Three spin-½ fermions in a triple well, in one dimension

Three spin-½ fermions (ħ = m = 1) move in the continuum on the whole line, in the potential v(x) = −4/cosh²((x + 2.25)/0.75) − 4.5/cosh²((x + 0.25)/0.75) − 5/cosh²((x − 2.25)/0.75). They have the Rydberg-dressed repulsion w(r) = 0.5/[1 + (r/2)⁶]. E is the lowest doublet, and E′ the lowest quartet.

Bounds, including those on v and orbital energies, are rounded outwards (lower ones down, upper ones up). Gaps come from the printed numbers.

Cutting the line at ±6 with Neumann conditions can only lower E, and v ≥ −0.001 outside. With one, two or three particles out there, their repulsion dropped and the rest bounded as below, the energy is at least −6.420 − 0.001 = −6.421, −3.352 − 2 × 0.001 = −3.354 or −3 × 0.001 = −0.003. So a lower bound for |x| < 6 holds on the whole line, up to −6.421.

Inside the cuts, orbitals 1 to 5 have energies of at least −3.352, −3.158, −2.597, −1.106, −0.628. Dropping w gives E ≥ −2 × 3.352 − 3.158 = −9.862.

A preliminary trial state gives E ≤ −9.16. Bazley's inequality w ≥ P[P(w + c)⁻¹P]⁻¹P − c holds for any projection P and shift c > 0. If P keeps the orbital products with energy under the cutoff −9.16 + 3c, all others stay at or above −9.16, and a finite matrix gives the bound. Projected singly, the pairs in the orbitals (1,1,2), even or odd under exchange, would trade means for harmonic means:
pair | number | ⟨w⟩ | 1/⟨1/(w + 0.5)⟩ − 0.5
(1,1) even | 1 | 0.452 | 0.427
(1,2) odd | 1.5 | 0.165 − 0.044 ≈ 0.121 | 0.100
(1,2) even | 0.5 | 0.165 + 0.044 ≈ 0.209 | 0.161
First order is about −9.862 + 0.452 + 1.5 × 0.121 + 0.5 × 0.209 ≈ −9.124. The cutoff −7.66 keeps nine doublets and gives −9.180. The best trial state's main configurations in the first eight orbitals have these uncertified weights.
orbitals | energy | in that matrix's lowest state | in the best trial state
(1,1,2) | −2 × 3.352 − 3.158 = −9.862 | 0.9406 | 0.9307
(1,1,3) | −2 × 3.352 − 2.597 = −9.301 | 0.0533 | 0.0627
(1,2,3) | −3.352 − 3.158 − 2.597 = −9.107 | 0.0025 | 0.0022
(1,2,4) | −3.352 − 3.158 − 1.106 = −7.616 | left out | 0.0013
(1,2,2) | −3.352 − 2 × 3.158 = −9.668 | 0.0020 | 0.0009
(1,1,4) | −2 × 3.352 − 1.106 = −7.810 | 0.0010 | 0.0008
(1,2,5) | −3.352 − 3.158 − 0.628 = −7.138 | left out | 0.0003
all others | – | 0.0006 | 0.0011

Rayleigh–Ritz with walls at ±6 gives upper bounds, and gaps are relative to w's effect, 0.696.
c | cutoff | Neumann states | lower | upper | gap | time
0.5 | −7.66 | 9 | −9.180 | −9.159 | 3.0% | 30 ms
1 | −6.16 | 36 | −9.1675 | −9.1650 | 0.36% | 30 ms
2 | −3.16 | 139 | −9.16596 | −9.16555 | 0.059% | 40 ms
3 | −0.16 | 376 | −9.16574 | −9.16562 | 0.017% | 90 ms
5 | 5.84 | 1120 | −9.165666 | −9.165651 | 0.0022% | 0.60 s
So −9.165666 ≤ E ≤ −9.165651. Removing particles in turn (the least spin is lowest, by Lieb–Mattis) leaves two particles in [−6.41922, −6.41920], costing 2.746431 to 2.746466, then one particle in [−3.35108, −3.35107], costing 3.06812 to 3.06815.

The same method encloses the other state.
state | bound without w (inside the cuts) | main orbitals and weight | lower | upper | minus E
lowest quartet | −9.107 | (1,2,3), 99% | −8.674688 | −8.674675 | [0.490963, 0.490991]

Other repulsions give:
w | E | E′ − E
0.05/[1 + (r/2)⁶] | [−9.78641, −9.78639] | [0.72502, 0.72506]
0.125/[1 + (r/2)⁶] | [−9.67798, −9.67795] | [0.68232, 0.68236]
0.25/[1 + (r/2)⁶] | [−9.50162, −9.50157] | [0.61432, 0.61439]
0.75/[1 + (r/2)⁶] | [−8.85247, −8.85230] | [0.38477, 0.38499]